Necessary and sufficient conditions for the well e^(−r) + 10e^(−6r) to bind

In the continuum in three dimensions, H = −∇² − g v(r) (ħ = 1, mass ½), with v(r) = e^(−r) + 10e^(−6r). For angular momenta ℓ = 0, 1, 2, 3, 4, 5 and 10, bound the coupling at which the first bound state appears.

Bounds and their coefficients are rounded outwards (lower bounds down, sufficient couplings up). The table of lower bounds and the errors come from the printed numbers.

With t = ln r and λ = ℓ + ½, a sector binds exactly when some w(t), which stands for √r times the radial function, has ∫(w′² + λ²w²) dt < g∫q w² dt, where q = r²v. Hölder's inequality and the sharp Sobolev inequality on the line then require g^p I(p) ≥ C(2λ)^(2p−1), with I(p) = ∫q^p dt and C = p^p Γ(p)²/((p − 1)^(p−1) Γ(2p)) (Glaser–Martin–Grosse–Thirring). p = 1 is Bargmann's condition.

I(1) = ∫ [r e^(−r) + 10r e^(−6r)] dr = 1 + 5/18 = 23/18 ≈ 1.27778, so g ≥ 36λ/23
I(5/4) = ∫ r^(3/2) (e^(−r) + 10e^(−6r))^(5/4) dr ≈ 0.961439, so g ≥ 2.6608λ^(6/5)
I(3/2) = ∫ r²(e^(−r) + 10e^(−6r))^(3/2) dr ≈ 0.738502, so g ≥ 3.1256λ^(4/3)
I(2) = ∫ [r³e^(−2r) + 20r³e^(−7r) + 100r³e^(−12r)] dr = 3/8 + 120/2401 + 25/864 = 941629/2074464 ≈ 0.453914, so g ≥ 3.4277λ^(3/2)
I(3) = ∫ [r⁵e^(−3r) + 30r⁵e^(−8r) + 300r⁵e^(−13r) + 1000r⁵e^(−18r)] dr = 40/243 + 225/16384 + 36000/4826809 + 625/177147 ≈ 0.189328, so g ≥ 3.3628λ^(5/3)
I(4) = ∫ [r⁷e^(−4r) + 40r⁷e^(−9r) + 600r⁷e^(−14r) + 4000r⁷e^(−19r) + 10000r⁷e^(−24r)] dr ≈ 0.0852816, so g ≥ 3.1752λ^(7/4)
I(6) = ∫ [r¹¹e^(−6r) + 60r¹¹e^(−11r) + 1500r¹¹e^(−16r) + 20000r¹¹e^(−21r) + 150000r¹¹e^(−26r) + 600000r¹¹e^(−31r) + 1000000r¹¹e^(−36r)] dr ≈ 0.0195235, so g ≥ 2.8752λ^(11/6)
p → ∞ is Hardy's bound. q peaks at r ≈ 2.00, where dq/dr = −r(r − 2)e^(−r) − 20r(3r − 1)e^(−6r) vanishes, and q ≤ 0.54159 gives g ≥ 1.8464λ².

The resulting lower bounds on g are:
ℓ | p = 1 | 5/4 | 3/2 | 2 | 3 | 4 | 6 | ∞
0 | 0.782 | 1.15 | 1.240 | 1.211 | 1.05 | 0.943 | 0.806 | 0.461
1 | 2.34 | 4.32 | 5.36 | 6.29 | 6.60 | 6.45 | 6.04 | 4.15
2 | 3.91 | 7.98 | 10.6 | 13.5 | 15.48 | 15.78 | 15.42 | 11.5
3 | 5.47 | 11.9 | 16.6 | 22.4 | 27.1 | 28.43 | 28.58 | 22.6
4 | 7.04 | 16.1 | 23.2 | 32.7 | 41.2 | 44.1 | 45.31 | 37.3
5 | 8.60 | 20.5 | 30.3 | 44.2 | 57.6 | 62.7 | 65.46 | 55.8
10 | 16.4 | 44.7 | 71.8 | 116 | 169 | 194 | 214.2 | 203

As v never rises, the s wave also needs √g ∫√v dr ≥ π/2 (Calogero–Cohn), and ∫√v dr ≈ 2.55177 gives g ≥ 0.37. Martin's s-wave condition is g² ∫v dr ∫r²v dr ≥ 1. Here ∫v dr = 1 + 5/3 = 8/3 ≈ 2.66667 and ∫r²v dr = 2 + 5/54 = 113/54 ≈ 2.09259, so g ≥ 0.42.

Any trial w gives a sufficient coupling, the left side's integral over the right's. Calogero's has a kink at r = R, and the Sobolev optimizers are smooth.
ℓ = 0: √min(r/R, R/r) with R = 1.6 gives 1/0.65167, or 1.54. √sech(ln(r/1.4)) gives (3π/8)/0.921300, or 1.279.
ℓ = 1: min(r/R, R/r)^(3/2) with R = 1.8 gives 3/0.31324, or 9.58. sech²(3 ln(r/1.6)/4) gives (24/5)/0.709886, or 6.762.
ℓ = 2: min(r/R, R/r)^(5/2) with R = 1.9 gives 5/0.20312, or 24.7. sech³(5 ln(r/1.7)/6) gives (64/7)/0.571159, or 16.008.
ℓ = 3: min(r/R, R/r)^(7/2) with R = 1.9 gives 7/0.14920, or 47.0. sech³(7 ln(r/1.8)/6) gives (64/5)/0.441020, or 29.03.
ℓ = 4: min(r/R, R/r)^(9/2) with R = 2 gives 9/0.11764, or 76.6. sech⁵(9 ln(r/1.8)/10) gives (1536/77)/0.437616, or 45.584.
ℓ = 5: min(r/R, R/r)^(11/2) with R = 2 gives 11/0.096952, or 113.5. sech⁵(11 ln(r/1.9)/10) gives (512/21)/0.369916, or 65.91.
ℓ = 10: min(r/R, R/r)^(21/2) with R = 1.9 gives 21/0.051251, or 410. sech⁸(21 ln(r/2)/16) gives (688128/12155)/0.253289, or 223.52.

A validated node count gives the true thresholds, and relative errors are measured from the middle of its interval. The table has them for the better upper bound and for the best finite p above. Its last columns share out the latter's loss, unless that is negligible, between the two inequalities, in the true state (uncertified).
ℓ | between | upper bound's error | p | its error | Hölder's share | Sobolev's
0 | 1.2680 and 1.2681 | 0.86% | 3/2 | 2.2% | 72% | 28%
1 | 6.7193 and 6.7194 | 0.63% | 3 | 1.8% | 74% | 26%
2 | 15.9458 and 15.9459 | 0.39% | 4 | 1.0% | 75% | 25%
3 | 28.876 and 28.877 | 0.53% | 6 | 1.0% | 62% | 38%
4 | 45.4965 and 45.4966 | 0.19% | 6 | 0.41% | 76% | 24%
5 | 65.803 and 65.804 | 0.16% | 6 | 0.52% | 76% | 24%
10 | 222.688 and 222.689 | 0.37% | 6 | 3.8% | 58% | 42%